8 particles with the Riesz repulsion 1/r⁶ in a periodic 2D cell

8 identical classical particles lie in a periodic cell of area 8, which is a 60° rhombus. They and their images interact by v(r) = 1/r⁶. Enclose e₀, the least value of the energy per particle e.

Bounds, including those on the frustration, are rounded outwards (lower ones down, upper ones up). Gaps come from the printed bounds.

The edges are 3.039, 3.039, and the wave exp(2πik·x) with indices (n₁ n₂) has k² = q/6.928, where q = n₁² + n₂² − n₁n₂. Take Ewald's split v = s + w with s = ∫ exp(−τr²) τ² dτ/Γ(3) over τ > π, and let a hat denote the Fourier transform. Then e = b + ½ Σ s(r) + ½ Σ m ŵ(k). The first sum is over a particle's partners and images, averaged over particles, and the second over k ≠ 0, with m = |Σ exp(2πik·x)|²/64. The constant is b = [ŵ(0) − w(0)]/2 = 1.2919. Both sums are nonnegative, so e₀ ≥ 1.29.

A Bravais lattice fits if its reciprocal basis has integer indices with determinant ±8. The best found are:
basis | q | first three r (partners) | ½ Σ s | ½ Σ m ŵ | e, at most
(1 3) (3 1) | 7, 7 | 1.005 (4), 1.316 (2), 1.52 (2) | 0.767 | 0.235 | 2.294
(2 0) (1 4) | 4, 13 | 0.76 (2), 1.37 (4), 1.52 (2) | 3.80 | 0.60 | 5.70
(2 0) (2 4) | 4, 12 | 0.76 (2), 1.316 (2), 1.52 (6) | 3.80 | 0.60 | 5.70
(1 2) (4 0) | 3, 16 | 0.658 (2), 1.316 (2), 1.52 (2) | 10.4 | 1.1 | 12.8
None of 304 numerical descents beats the first.

Following Delsarte and Yudin, move a function g(x) = Σ g_k cos(2πk·x)/8 from the first sum to the second. Both stay nonnegative if g lies below s summed over images and g_k ≥ −ŵ(k), and the bound rises by [g₀ − g(0)]/2. Linear programs find g, and Taylor bounds on boxes prove the inequality. Gaps are relative to the 1.00 between b and the upper bound. Unused waves have g_k = 0, so their ½ Σ m ŵ is dropped, which is listed for the best trial on the same scale. The relaxed (dual) optimum can give an unused wave an impossible m ≤ −0.002, and the first with k² < 5.5 is named.
q up to | waves | lower bound | gap | dropped | violated | seconds
1 | 6 | 1.635 | 66% | 23% | m(2 1) = −0.29 | 0.1
4 | 18 | 1.901 | 39% | 23% | m(4 3) = −0.075 | 0.07
7 | 30 | 2.033 | 26% | 0.94% | m(4 3) = −0.076 | 0.04
13 | 54 | 2.110 | 18% | 0.11% | m(4 4) = −0.24 | 0.1
21 | 84 | 2.129 | 17% | under 0.1% | – | 0.1
31 | 120 | 2.129 | 17% | under 0.1% | – | 0.06
So 2.129 ≤ e₀ ≤ 2.294.

Some waves of the best certificate, with m averaged over those related by symmetry (uncertified; 0 means zero within the solvers' tolerance):
indices | number | q | k | ŵ | ŵ + g_k | m, relaxed | m, trial
(1 1) | 6 | 1 | 0.380 | 3.68 | 6.54 | 0 | 0
(2 1) | 6 | 3 | 0.658 | 1.05 | 1.72 | 0 | 0
(2 2) | 6 | 4 | 0.760 | 0.590 | 0.756 | 0 | 0
(3 2) | 12 | 7 | 1.005 | 0.113 | 0 | 0.21 | 0.33
(3 3) | 6 | 9 | 1.140 | 0.0390 | 0 | 0.57 | 0
(4 2) | 6 | 12 | 1.316 | 0.00826 | 0 | 0.052 | 0.33
(4 3) | 12 | 13 | 1.370 | 0.00496 | 0.048 | 0 | 0
(4 4) | 6 | 16 | 1.520 | 0.00110 | 0.056 | 0 | 0.33
(5 3) | 12 | 19 | 1.656 | 0.000247 | 0 | 0.047 | 0
Over all waves, and from unrounded values, the trial's ½ Σ (ŵ + g_k) m is 34% of the gap, with 34% from (4 4), and its pairs' s − g is the rest.

The infinite triangular crystal has e = 2.071. This cell provably frustrates it, by between 0.058 and 0.23 per particle.